Completing the square for HeH₄⁵⁺ as a centred tetrahedron

Nucleus 1 (charge 2) is at the origin; nuclei 2–5 (charge 1) are 2.5 from the origin along (1,1,1), (1,−1,−1), (−1,1,−1) and (−1,−1,1). They are held fixed. An electron in ℝ³, at distances r₁, …, r₅ from them, has H = −½Δ − 2/r₁ − 1/r₂ − 1/r₃ − 1/r₄ − 1/r₅ in atomic units. We bound its ground energy E from below by an inequality that holds point by point.

Bounds are rounded outwards (lower ones down, upper ones up). Gaps, and the percentages of them closed, come from the printed numbers.

For any real vector field F, ‖∇ψ + Fψ‖² ≥ 0 shows that E is at least the infimum of W = V + ½div F − ½|F|², V being H's potential. With unit vectors uᵢ pointing away from the nuclei, div uᵢ = 2/rᵢ. So F = 2u₁ + u₂ + u₃ + u₄ + u₅ cancels V exactly, but reaches |F| = 6 far away and proves only E ≥ −18.

The point group Td makes the sites within {2–5} equivalent. The distances are
site | to 1 | to 2 | to 3 | to 4 | to 5
1 | 0 | 2.5 | 2.5 | 2.5 | 2.5
2 | 2.5 | 0 | 4.08 | 4.08 | 4.08

Keep those cusps but let F = Σ fᵢuᵢ weaken with tᵢ = rᵢ/(rᵢ + 3). Then V + ½div F = Σ [(fᵢ − Zᵢ)/rᵢ + ½uᵢ·∇fᵢ], Zᵢ being the charges. Tuning the coefficients, and then searching among round ones nearby, gives
f₁ = 2 − 0.5t₁ + 4.5t₁² + 4.5t₁(t₂+t₃+t₄+t₅),
f₂ = 1 − 3.5t₂ − 4.5t₂² + 1.5t₂t₁,
and the others by symmetry. Far away every t is 1, so Σ fᵢ = 24 + 4×(−5.5) = 2 and W = −2. At some nearer points, in floating point, with W from the two rounded columns before it:
point | all tᵢ | all fᵢ | V + ½div F | ½F² | W
midway 1–2 | 0.29 0.29 0.51 0.51 0.51 | 4.66 −0.29 −1.74 −1.74 −1.74 | −1.958 | 1.105 | −3.063
midway 2–3 | 0.32 0.40 0.40 0.54 0.54 | 5.08 −0.96 −0.96 −1.95 −1.95 | −1.777 | 1.803 | −3.580
3 beyond 2, seen from the centroid | 0.65 0.50 0.69 0.69 0.69 | 11.07 −1.39 −2.91 −2.91 −2.91 | −0.913 | 1.117 | −2.030
At a nucleus W stays finite, but can depend on the direction of approach: −3.70 at 1 and −2.95 ± 0.71 at 2. The lowest value that a search finds is −3.758, at the distances 0.96, 2.4, 2.4, 2.4, 3.5 from the nuclei. Points prove nothing between them, so interval arithmetic covers space, up to symmetry, with about 80000 boxes, and proves W ≥ −3.76 in all of them and beyond. Hence E ≥ −3.76.

W is concave in the coefficients, so tuning them is a convex problem. The proved floors below come from unrounded coefficients, tuned with a penalty on their size and a margin far away to spare boxes; the last column is the optimum without those, on sample points and uncertified. If ten million boxes give no proof, the penalty is raised, and the table counts only the last try. Gaps are measured from the top of −3.607 ≤ E ≤ −3.592, which 20 Sturmian shells give in 0.9 s.
terms in fᵢ | coefficients | E ≥ | gap/(−E) | boxes | time | optimum
tᵢ | 2 | −4.54 | 26% | 1000 | 0.3 s | −4.49
up to tᵢ² | 4 | −4 | 11% | 80000 | 0.5 s | −3.98
up to tᵢ⁴ | 8 | −3.694 | 2.8% | 900000 | 2.2 s | −3.671
up to tᵢ², tᵢtⱼ | 7 | −3.624 | 0.89% | 9000000 | 52 s | −3.616
up to tᵢ³, tᵢtⱼ | 9 | −3.624 | 0.89% | 200000 | 2.4 s | −3.616
up to tᵢ⁴, tᵢtⱼ, tᵢ²tⱼ, tᵢtⱼ² | 17 | −3.6076 | 0.43% | 6000000 | 35 s | −3.6037
Row 5's own tuning proved only −3.73, so it shows the floor of an earlier field in its family.

From the optimum −3.98, two more powers of tᵢ close 80% of the gap, and the products tᵢtⱼ instead close 94%. Leaving out one product and its symmetric partners lowers the optimum −3.616 to −3.715 for t₁t₂ (2.5 apart) and −3.665 for t₂t₃ (4.08 apart).